Proving Temple's hypothesis for ¹A′, ³A′ and ³A″ in LiH₂³⁺ (triangle with sides R and 3R/2 at 60°, R = 1.25 bohr)

Two electrons move in the continuum around fixed nuclei: H(1) is a distance R from H(2) and Li is 3R/2 from it, at an angle of 60°, where R = 1.25. In atomic units Ĥ = h₁ + h₂ + 1/r₁₂, with h = −∇²/2 − 1/r_H(1) − 1/r_H(2) − 3/r_Li. Energies omit the nuclear repulsion, 1/1.25 + 3/1.654 + 3/1.875 ≈ 4.214. The point group is Cs, with H(1) at (1.07, 0, 0), H(2) at (0.56, −1.14, 0) and Li at (−0.54, 0.38, 0). In each of the sectors ¹A′ (totally symmetric), ³A′ and ³A″ (transforming like z), the levels are E₀ ≤ E₁ ≤ …, with each multiplet counted once. How much repulsion must a bound on E₁ keep for Temple's inequality to bound E₀?

Bounds are rounded outwards (lower ones and ρ down, upper ones up). Gaps and widths come from the printed numbers, and the gaps are rounded up.

For a normalized ψ of K symmetrized correlated Gaussians, λ = ⟨Ĥ⟩ is an upper bound and r = (Ĥ − λ)ψ is the residual. If λ < ρ ≤ E₁, then (Ĥ − E₀)(Ĥ − ρ) ≥ 0, which gives Temple's E₀ ≥ λ − ‖r‖²/(ρ − λ). Even with half its kinetic energy, h is certified to stay above −10.9. So with T the electrons' kinetic energy and any s > 0, Ĥ + c ≥ (T + s)/2 for c = 21.8 + s/2. Dividing the product by Ĥ + c discounts the residual's short wavelengths, and gives the weighted bound E₀ ≥ λ − μ(ρ + c)/(ρ − λ) for a certified μ ≥ 2⟨r|(T + s)⁻¹|r⟩. Both norms are rounded up far enough to cover the rounding of λ.

The states of h below −1.04 are counted by the eigenvalues above 1 of its Birman–Schwinger kernel. Expanding that in 1518 Sturmians, with a bound on the rest, shows that eigenvalue number 14 is at most 0.961, so there are only 13: 9×a′ + 4×a″. Gaussian orbitals |i⟩ approximate those, and 4×a′ + 2×a″ more, marked °, allow for correlation. Bounds on their residuals prove h ≥ Σ eᵢ|i⟩⟨i| − 1.04(1 − P), where P projects on all 19. These are the main ones used below, with their radius about the centre of charge, their mean inverse distance from each kind of centre (which shows where they sit) and their e:

orbital | √⟨r²⟩ | ⟨1/r_H(1)⟩ | ⟨1/r_H(2)⟩ | ⟨1/r_Li⟩ | e
1a′ | 0.854 | 0.62 | 0.55 | 2.98 | −5.653
2a′ | 1.31 | 1.21 | 1.09 | 0.78 | −3.025
3a′ | 1.57 | 0.75 | 0.72 | 0.75 | −2.278
1a″ | 1.61 | 0.58 | 0.54 | 0.81 | −2.140
4a′ | 2.1 | 0.42 | 0.38 | 0.82 | −1.871
5a′ | 2.0 | 0.61 | 0.81 | 0.68 | −1.623
2a″ | 2.4 | 0.52 | 0.52 | 0.52 | −1.368
7a′ | 2.9 | 0.50 | 0.47 | 0.44 | −1.313
3a″ | 2.6 | 0.43 | 0.42 | 0.45 | −1.218
9a′ | 3.4 | 0.38 | 0.37 | 0.40 | −1.117
4a″ | 3.4 | 0.34 | 0.32 | 0.41 | −1.079
11a′° | 1.8 | 0.62 | 1.10 | 1.74 | −0.612
12a′° | 1.9 | 1.31 | 0.75 | 1.12 | −0.544
13a′° | 2.2 | 0.74 | 0.70 | 1.09 | −0.194

Without repulsion a configuration has its bare energy, the sum of its e. A state with an electron outside P is only known to lie above −5.653 − 1.04 = −6.693, a ceiling on every bound from these orbitals. Bazley's projection restores part of the repulsion: by Cauchy–Schwarz, 1/r₁₂ is at least the operator that is (Q r₁₂ Q)⁻¹ on a set Q of configurations and 0 elsewhere, so that replacement lowers every level. A bound is set either by an eigenvalue of the matrix inside Q or by something left outside. Q starts from the lowest two configurations. Each later step adds the lowest one outside if that holds the bound down, and otherwise the one that gains most at that step. The first few give a certificate: with their bare energies D on a diagonal and a rounded matrix M ≥ Q r₁₂ Q, completing squares in D + M⁻¹ − x leaves as many negative ones as there are eigenvalues below x. That is done with the exact M⁻¹ and shown rounded, without terms under 0.0005, and rounding M and x can leave it a little below the table's row for the same configurations. The conclusions use each table's last row, and not these short certificates. Each table also shows how far below λ the two bounds on E₀ fall with that ρ, rounded up.

¹A′ has 13·14/2 (a′⊗a′) + 6·7/2 (a″⊗a″) = 112 configurations. With K = 256 (28 s), λ = −9.6037083, ‖r‖² = 0.306, s = 5, c = 24.3 and μ = 1.61×10⁻⁶.

added to Q | its bare energy | ρ set by | ρ | ρ − λ | Temple gap | weighted gap
nothing |  | 1a′ 2a′ | −8.678 | 0.9257083 | 0.331 | 0.0000272
(1a′)² | −5.653 − 5.653 = −11.306 | 1a′ 2a′ | −8.678 | 0.9257083 | 0.331 | 0.0000272
1a′ 2a′ | −5.653 − 3.025 = −8.678 | Q's matrix | −8.056 | 1.5477083 | 0.198 | 0.0000169
1a′ 5a′ | −5.653 − 1.623 = −7.276 | Q's matrix | −8.037 | 1.5667083 | 0.196 | 0.0000168
1a′ 11a′° | −5.653 − 0.612 = −6.265 | Q's matrix | −8.024 | 1.5797083 | 0.194 | 0.0000166
1a′ 7a′ | −5.653 − 1.313 = −6.966 | Q's matrix | −8.017 | 1.5867083 | 0.193 | 0.0000166
1a′ 12a′° | −5.653 − 0.544 = −6.197 | Q's matrix | −8.012 | 1.5917083 | 0.193 | 0.0000165
all 112 |  | Q's matrix | −7.989 | 1.6147083 | 0.190 | 0.0000163

Dropping the repulsion already gives ρ > λ. For the first three, with x = −8.038:

rows of M | rows of M⁻¹, to four decimals | diagonal of D + M⁻¹ − x
0.738  −0.159  −0.073 | 1.3947  0.1499  0.0746 | −1.8733
−0.159  1.667  −0.376 | 0.1499  0.6410  0.1188 | 0.0010
−0.073  −0.376  2.120 | 0.0746  0.1188  0.4953 | 1.2573

The quadratic form is about −1.873(v₁ − 0.080v₂ − 0.040v₃)² + 1.260(v₃ + 0.099v₂)² + 0.0006v₂². Outside Q nothing is below 1a′ 3a′ at −7.931, so E₁ ≥ −8.038, against the table's −8.037.

³A′ has 13·12/2 (a′⊗a′) + 6·5/2 (a″⊗a″) = 93 configurations. With K = 256 (29 s), λ = −8.048615, ‖r‖² = 0.336, s = 5, c = 24.3 and μ = 7.33×10⁻⁶.

added to Q | its bare energy | ρ set by | ρ | ρ − λ | Temple gap | weighted gap
nothing |  | 1a′ 3a′ | −7.931 | 0.117615 | 2.86 | 0.001021
1a′ 2a′ | −5.653 − 3.025 = −8.678 | 1a′ 3a′ | −7.931 | 0.117615 | 2.86 | 0.001021
1a′ 3a′ | −5.653 − 2.278 = −7.931 | 1a′ 4a′ | −7.524 | 0.524615 | 0.641 | 0.000235
1a′ 4a′ | −5.653 − 1.871 = −7.524 | Q's matrix | −7.348 | 0.700615 | 0.480 | 0.000178
1a′ 9a′ | −5.653 − 1.117 = −6.770 | Q's matrix | −7.337 | 0.711615 | 0.473 | 0.000175
1a′ 13a′° | −5.653 − 0.194 = −5.847 | Q's matrix | −7.327 | 0.721615 | 0.466 | 0.000173
3a′ 4a′ | −2.278 − 1.871 = −4.149 | Q's matrix | −7.324 | 0.724615 | 0.464 | 0.000172
all 93 |  | Q's matrix | −7.305 | 0.743615 | 0.452 | 0.000168

Dropping the repulsion already gives ρ > λ. For the first three, with x = −7.348:

rows of M | rows of M⁻¹, to four decimals | diagonal of D + M⁻¹ − x
1.751  −0.037  −0.110 | 0.5735  0.0121  0.0344 | −0.7565
−0.037  1.715  0.014 | 0.0121  0.5834  −0.0037 | 0.0004
−0.110  0.014  1.830 | 0.0344  −0.0037  0.5485 | 0.3725

The quadratic form is about −0.756(v₁ − 0.016v₂ − 0.045v₃)² + 0.374(v₃ − 0.009v₂)² + 0.0005v₂². Outside Q nothing is below 1a′ 5a′ at −7.276, so E₁ ≥ −7.348.

³A″ has 13·6 (a′⊗a″) = 78 configurations. With K = 256 (46 s), λ = −7.123078, ‖r‖² = 0.516, s = 5, c = 24.3 and μ = 1.24×10⁻⁵.

added to Q | its bare energy | ρ set by | ρ | ρ − λ | Temple gap | weighted gap
nothing |  | 1a′ 2a″ | −7.021 | 0.102078 | 5.06 | 0.002099
1a′ 1a″ | −5.653 − 2.140 = −7.793 | 1a′ 2a″ | −7.021 | 0.102078 | 5.06 | 0.002099
1a′ 2a″ | −5.653 − 1.368 = −7.021 | 1a′ 3a″ | −6.871 | 0.252078 | 2.05 | 0.000858
1a′ 3a″ | −5.653 − 1.218 = −6.871 | 1a′ 4a″ | −6.732 | 0.391078 | 1.32 | 0.000558
1a′ 4a″ | −5.653 − 1.079 = −6.732 | ceiling | −6.693 | 0.430078 | 1.20 | 0.000508

Dropping the repulsion already gives ρ > λ. For the first three, with x = −6.593:

rows of M | rows of M⁻¹, to four decimals | diagonal of D + M⁻¹ − x
1.648  −0.282  0.003 | 0.6191  0.0719  −0.0004 | −0.5809
−0.282  2.429  −0.013 | 0.0719  0.4200  0.0020 | −0.0080
0.003  −0.013  2.586 | −0.0004  0.0020  0.3867 | 0.1087

The quadratic form is about −0.581(v₁ − 0.124v₂ + 0.001v₃)² + 0.109(v₃ + 0.018v₂)² + 0.0009v₂². Outside Q nothing is below 1a′ 4a″ at −6.732, so E₁ ≥ −6.732.

Below, E₀ is enclosed by λ and the smallest gap. Separate Ritz calculations bound E₁ from above. The width of E₀'s enclosure is given relative to the ionization energy (the ion's ground energy, from a separate trial function, less this level's upper bound: −5.651 + 9.603 = 3.952 for ¹A′, −5.651 + 8.048 = 2.397 for ³A′, −5.651 + 7.123 = 1.472 for ³A″).

sector | leading configurations of E₀ → E₁ (uncertified) | E₀ | width | E₁ | E₁ − E₀
¹A′ | (1a′)² (96%) → 1a′ 2a′ (94%) | [−9.6037246, −9.6037083] | 0.00041% | [−7.989, −7.940] | [1.614, 1.664]
³A′ | 1a′ 2a′ (98%) → 1a′ 3a′ (95%) | [−8.048783, −8.048615] | 0.0070% | [−7.305, −7.284] | [0.743, 0.765]
³A″ | 1a′ 1a″ (94%) → not identified | [−7.123586, −7.123078] | 0.035% | [−6.693, −6.522] | [0.430, 0.602]

The second Ritz value of ψ's Gaussians, −7.253 in ³A′, is above E₁ and would be a false ρ. The lowest triplet is ³A′, as the same methods give ³A″ ≥ −7.123586.